Frustrated array of π junctions on the pyrochlore lattice: moment bootstrap

On the infinite pyrochlore lattice (corner-sharing tetrahedra), each site has a phase θ and an integer charge n = −i∂/∂θ. A site has 6 neighbours. With θ_ij = θ_i − θ_j,
H = ½ Σ n_i² + (1/3) Σ_⟨ij⟩ cos θ_ij.
Bound the ground-state energy per site, e.

Bounds and proved ranges are rounded outwards (lower ends down, upper ends up). Gaps come from the rounded bounds.

A first lower bound is an uncertainty relation. Let C + iS = −(1/3) Σ_j exp i(θ − θ_j) around a site, so that C² + S² ≤ 4. For A = n − i(0.4)S, A†A ≥ 0 reads n² ≥ 0.4C − 0.16S². A site's energy is at least ½n² − ½C ≥ 0.08C² − 0.3C − 0.32, so e ≥ −0.60125.

Trial states give the upper bounds −0.0121 from a mean-field product with |⟨exp iθ⟩| = 0.51; −0.0487 from a product of clusters of 4 sites.

The bootstrap works with the moments of a large periodic lattice's ground state, which stays a ground state when averaged over the space group, complex conjugation, the global phase and (θ, n) → (−θ, −n). Let 1 be a neighbour of site 0, with a prime for another such neighbour, and average over the choices. Products are Weyl-ordered. Then
e = ½⟨n²⟩ + ⟨cos(θ₀ − θ₁)⟩.
Minimizing this under constraints that the ground state obeys gives a lower bound. For any operators O, the matrix ⟨O†O′⟩ is positive (positivity), and ⟨[H, O]⟩ = 0 (stationarity). As no O can lower the energy, the matrix G(O, O′) = ½⟨O†[H, O′] + O′†[H, O]⟩ is positive too (stability). For example,
⟨[H, n₀ exp i(θ₀ − θ₁)]⟩ = 1/6 + (5/6)⟨cos(θ₁ − θ₁′)⟩ − ⟨n₀n₁ cos(θ₀ − θ₁)⟩ + ⟨n₀² cos(θ₀ − θ₁)⟩ − (1/6)⟨cos(2θ₀ − 2θ₁)⟩ − (5/6)⟨cos(2θ₀ − θ₁ − θ₁′)⟩ = 0
G(n, n) = −⟨cos(θ₀ − θ₁)⟩
G(exp(iθ), exp(iθ)) = 1/2
G(n exp(iθ), n exp(iθ)) = 1/8 + (3/2)⟨n²⟩ − ⟨cos(θ₀ − θ₁)⟩
G(exp(iθ), n exp(iθ)) = 1/4 + ⟨n²⟩

The first rung is positivity for the operators 1, n₀, and n_j and exp ±iθ_0j for the 6 neighbours j of site 0. Later rungs add stationarity and stability, which grow with the moments in use, and these groups of operators (not counting any that the first rung has):
phases (25 operators): exp iθ within two steps
far (66 operators): n and exp iθ_ij on bonds with an end within one step
two-step (66 operators): exp iθ_ik for two-step paths ijk that contain site 0
doubles (12 operators): exp 2iθ_ij on bonds at site 0
kicks (38 operators): exp iθ_i times 1, n_i, n_j or exp iθ_ij on the same bonds
currents (24 operators): n_i exp ±iθ_ij there
Each dual certificate is checked in interval arithmetic. Its residual is controlled by a priori bounds from ⟨n²⟩ ≤ 2.1, which holds because e is at most the energy of n = 0.

Each row keeps the earlier constraints. Where there was a choice, the first column shows the gap that each candidate would leave, and the best was taken. Gaps to −0.0487 are relative to the best trial state's gain over the state n = 0, which is 0.0487.
gap if added | added | moments | largest matrix | e ≥ | gap | seconds (other candidates excluded)
– | first rung | 11 | 20 | −0.1706 | 250% | 0.02
phases 250%, far 241%, two-step 201%, doubles 250%, kicks 155%, currents 158%, stationarity 250%, stability 250% | kicks | 33 | 38 | −0.1241 | 155% | 0.04
phases 155%, far 155%, two-step 155%, doubles 155%, currents 155%, stationarity 154%, stability 155% | stationarity | 33 | 38 | −0.1237 | 154% | 0.04
phases 154%, far 154%, two-step 154%, doubles 154%, currents 149%, stability 152% | currents | 44 | 44 | −0.1215 | 149% | 0.06
phases 149%, far 147%, two-step 144%, doubles 146%, stability 142% | stability | 132 | 44 | −0.1180 | 142% | 0.2
phases 140%, far 141%, two-step 137%, doubles 139% | two-step | 318 | 110 | −0.1152 | 137% | 0.9
phases 136%, far 136%, doubles 134% | doubles | 370 | 122 | −0.1138 | 134% | 1
phases 133%, far 133% | phases | 452 | 122 | −0.1136 | 133% | 2
– | far | 677 | 176 | −0.1135 | 133% | 5
The last rung has 68 stationarity equations. Its gap is 147% without currents, 141% without stability, 136% without doubles, 136% without stationarity, 135% without two-step and still 133% without any one of kicks, phases or far.

Some optimal moments of the first and last rungs follow. They are uncertified, and quantities at an optimum use their unrounded values. Extremizing a moment on the last rung, with the energy held below the best trial state's, proves a range for it. A dash marks a first-rung moment that isn't in e, or a range that wasn't calculated.
moment | first rung | last rung | proved range
⟨n²⟩ | 0.11 | 0.15 | 0.07 to 0.34
⟨cos(θ₀ − θ₁)⟩ | −0.23 | −0.19 | −0.22 to −0.09
⟨n₀n₁⟩ | – | −0.02 | −0.09 to 0.12
⟨cos(2θ₀ − 2θ₁)⟩ | – | 0.057 | –
At the last optimum, G(exp(iθ), n exp(iθ))² ≤ G(exp(iθ), exp(iθ)) G(n exp(iθ), n exp(iθ)) reads 0.396² ≤ 0.500 × 0.530. In all, −0.1135 ≤ e ≤ −0.0487. Fitted to the last rung's moments, the operator A ≈ n₀ + 0.25i Σ_j sin θ_0j − 0.0085i Σ_j sin 2θ_0j has ⟨A†A⟩ = 0.0014 before rounding, against 0.15 for its first term alone, so its square is a nearly tight constraint.

With kicks, stationarity, currents, stability and two-step added, at other Josephson couplings:
factor | e ≥ | trial state's e | ⟨n²⟩
1/4 | −0.0095 | −0.0044 | 0.012 to 0.041
1/2 | −0.035 | −0.015 | 0.03 to 0.14
2 | −0.33 | −0.19 | 0.12 to 0.59
4 | −0.83 | −0.63 | 0.27 to 0.81